Replacing the long-range repulsion in [3]dendralene by a short-range lower bound

The molecule is C₆H₈, with the SMILES C=CC(=C)C=C. Its six carbons, numbered in that order, have one π orbital each, and the five bonds are 1–2–3–4, 5–6 and 3–5. The Hamiltonian is H = −t Σ hᵢⱼ + U Σ nᵢ↑nᵢ↓ + Σ Vᵢⱼ(nᵢ − 1)(nⱼ − 1), where hᵢⱼ = Σσ (c†ᵢσ cⱼσ + h.c.) hops along a bond. Here t = 2.4 eV and U = 11.26 eV. The geometry is idealized as flat, with bonds of 1.4 Å and 120° angles; 1–2–3–5 and 2–3–5–6 are trans. The last sum has each pair of atoms once. At r Å apart, Vᵢⱼ is Ohno's form U/√(1 + (Ur/14.4)²) rounded to 0.01 eV, which at the shortest distances gives 7.59 eV at 1.40 Å, 5.25 eV at 2.425 Å and 4.68 eV at 2.80 Å.

E₀ is the lowest energy of this finite Pariser–Parr–Pople model with six π electrons. How much of the repulsion can a short-range model keep, while staying below it as an operator?

Bounds are rounded outwards (lower ones down, upper ones up), and the uniform repulsion W is rounded down. Errors come from the printed numbers.

Up to one-body terms the repulsion is ½Σᵢⱼ Vᵢⱼnᵢnⱼ, with Vᵢᵢ = U. Its rows for inequivalent atoms are:
atom 1: 11.26, 7.59, 5.25, 4.68, 3.67, 2.87
atom 2: 7.59, 11.26, 7.59, 5.25, 5.25, 3.67
atom 3: 5.25, 7.59, 11.26, 7.59, 7.59, 5.25
atom 4: 4.68, 5.25, 7.59, 11.26, 5.25, 4.68

Put xᵢ = nᵢ − 1, so that Σxᵢ = 0; all eigenvalues below are on such neutral vectors. If V − W is positive semidefinite on them, dropping ½x·(V − W)x can only lower the energy. This is Onsager's argument, and it leaves the repulsion W and a one-body potential. The simpler model's ground state, tried in the full H, also gives an upper bound. A uniform on-site W can be as large as V's least eigenvalue, 2.030 eV, whose charge pattern is (0.20, −0.40, 0.70, −0.31, −0.40, 0.20). With W = 2.02 eV, the dropped term's mean in H's numerical ground state is spread over V's eigenvectors as follows.

eigenvalue v | ⟨x²⟩ along it | ½(v − 2.02)⟨x²⟩
2.030 | 0.6852 | 0.003
3.103 | 0.6305 | 0.341
5.132 | 0.5050 | 0.786
6.815 | 0.1724 | 0.413
11.297 | 0.0623 | 0.289

A small semidefinite program then chooses, for each of two ranges, a W that is positive semidefinite on neutral vectors and makes that mean nearly least, and V − W ⪰ 0 is checked exactly after rounding. The table has one entry of each symmetry class where some W isn't 0.

atom or pair | V | W on-site | W up to one bond
1 | 11.26 | 3.44 | 8.38
2 | 11.26 | 2.79 | 6.00
3 | 11.26 | −0.48 | 3.58
4 | 11.26 | 4.46 | 4.69
1–2 | 7.59 | 0 | 3.92
2–3 | 7.59 | 0 | 1.36
3–4 | 7.59 | 0 | 0.58

Each interacting model's energy is certified by Cholesky factorization in every spin sector, in about 0.03 s. The best determinant found, which breaks spin symmetry with |n↑ − n↓| up to 0.22, gives −10.626 eV, which is 1.023 eV above the last row's upper bound. Errors are measured from that bound, as shares of this correlation energy.

W | largest eigenvalue of V − W | dropped term's mean in H's state | Σ⟨nᵢ↑nᵢ↓⟩ in the simpler model | E₀ ≥ | E₀ ≤ | lower bound's error
none (Hartree) | 11.30 | 3.909 | 1.50 | −16.558 | −10.534 | 480%
uniform on-site | 9.28 | 1.832 | 1.25 | −13.786 | −11.277 | 209%
on-site | 8.10 | 1.217 | 1.13 | −13.059 | −11.419 | 138%
up to one bond | 1.19 | 0.282 | 1.06 | −11.943 | −11.637 | 29%
all of V | 0.00 | 0.000 | 1.03 | −11.650 | −11.649 | –

Cutting V off in the fluctuations x, while keeping the one-body potential, isn't safe. Taking U alone or U and the bonds' Vᵢⱼ as W leaves least eigenvalues of −9.23 and −8.81 eV in V − W, and gives energies of about −6.569 and −12.569 eV, the first of which is above E₀.